An exciton in a polarizable monolayer in a magnetic field

The Rytova–Keldysh attraction with screening length r₀ = 1 is v = ∫₀^∞ e^(−t) dt/√(r² + t²). In excitonic units the relative motion in the continuum plane has H = −½∇² + V, with V = −v + 0.125r² for equal masses and zero pseudomomentum in a field B = 1. Enclose E, the lowest level with angular momentum m = 2.

Bounds are rounded outwards (lower ones down, upper ones up), and coefficients so as to lower each tangent and raise the parabola. Gaps and percentages come from the printed numbers.

On radial functions, with measure r dr, H = −½(d²/dr² + (1/r)d/dr) + 2/r² + V. Near 0, v ≈ ln(1.123/r) + r, and far out v ≈ 1/r − 1/r³. Since V ≥ −1/r, the Coulomb level with no nodes, n = 5/2, gives E ≥ −1²/(2·2.5²) = −2/25. V is convex in 1/r, so it lies above its tangent at r = 2.1, 1.587 − 3.065/r. Hence E ≥ 1.587 − 3.065²/(2·2.5²) ≥ 0.835. V is concave in r², so it lies below the parabola −0.5591 + 0.1568r² that touches at r = 2.3. Its frequency is ω = √0.3136, so E ≤ −0.5591 + 3ω ≤ 1.121.

The positive function ψ = r² (r + 94)^(4418) exp(−47.18r) has
  Hψ/ψ = V − 1112.9762 + 0.45/r + 208558.74/(r + 94) − 9757153/(r + 94)².
Interval arithmetic shows that this exceeds 1.07 everywhere, so by Barta's theorem E does too.
Some values, each from the unrounded v:
r | r·v | V | tangent | parabola | Hψ/ψ
0.07 | 0.199 | −2.84 | −42.2 | −0.558 | 5.064
0.2 | 0.379 | −1.89 | −13.7 | −0.553 | 1.815
0.6 | 0.637 | −1.02 | −3.52 | −0.503 | 1.109
1 | 0.755 | −0.630 | −1.48 | −0.402 | 1.074
2 | 0.881 | 0.0594 | 0.0545 | 0.0681 | 1.076
3 | 0.930 | 0.815 | 0.565 | 0.852 | 1.077
6 | 0.977 | 4.34 | 1.08 | 5.09 | 1.308
10 | 0.991 | 12.4 | 1.28 | 15.1 | 2.739

Temple's E ≥ ⟨H⟩ − variance/(ρ − ⟨H⟩) needs a floor ρ under all but one level of m = 2. The tangent at r = 2.6, with n = 7/2, gives 2.49 − 5.195²/(2·3.5²) ≥ 1.388. Counting nodes in a staircase below V gives ρ = 2.08. The trial φ = r² (1 + 1.7r)exp(−1.7r) has Hφ = r² (8.67 − 2.4565r)exp(−1.7r) + Vφ, so ⟨H⟩ ≈ 0.8670 − 0.4466 + 0.7007 = 1.1211, the first term being kinetic, with variance 0.110. Subtracting 0.110/0.959 gives E ≥ 1.00.

Lehmann's and Ritz's bounds from r² (1 + αr)exp(−αr), with a geometric sequence of α chosen afresh in each row. The moments (uncertified) are Ritz's, and the variance is that of the mixture with the highest Temple bound. Gaps are relative to the last ⟨v⟩.
functions | first α | ratio | ⟨r⟩ | ⟨v⟩ | variance | lower | upper | gap/⟨v⟩ | seconds, given the α
1 | 1.7 | – | 2.22 | 0.447 | 0.11 | 1.00 | 1.13 | 0.30 | 0.005
2 | 2 | 1.2 | 2.22 | 0.436 | 0.034 | 1.056 | 1.089 | 0.076 | 0.006
3 | 2.3 | 1.2 | 2.19 | 0.438 | 0.022 | 1.067 | 1.081 | 0.032 | 0.01
5 | 2 | 1.2 | 2.20 | 0.436 | 0.012 | 1.0730 | 1.0783 | 0.012 | 0.02
8 | 2 | 1.2 | 2.21 | 0.435 | 1.9e-4 | 1.07680 | 1.07699 | 4.4e-4 | 0.02
12 | 0.9 | 1.2 | 2.21 | 0.435 | 3.0e-5 | 1.076930 | 1.076954 | 5.5e-5 | 0.03
17 | 0.5 | 1.2 | 2.21 | 0.435 | 1.1e-6 | 1.0769511 | 1.0769523 | 2.8e-6 | 0.04

So 1.0769511 ≤ E ≤ 1.0769523. Half of the variance comes from r < 2.1 with one function, and from r < 4.3 with 17. Relative to ⟨v⟩, the earlier lower bounds fall short of the best upper one by 266% (Coulomb), 56% (tangent) and 1.6% (Barta).

Some low levels:
m, level | tangent | parabola | lower | upper
0, 1 | −0.671 | −0.139 | −0.36150 | −0.36146
1, 1 | 0.223 | 0.5418 | 0.46244 | 0.46245
0, 2 | 0.223 | 1.121 | 0.92686 | 0.92698
2, 1 | 0.835 | 1.121 | 1.07695 | 1.07696
1, 2 | 0.835 | 1.669 | 1.55007 | 1.55024
0, 3 | 0.835 | 2.202 | 2.01941 | 2.02031
So 2p lies at least 0.464 below 2s.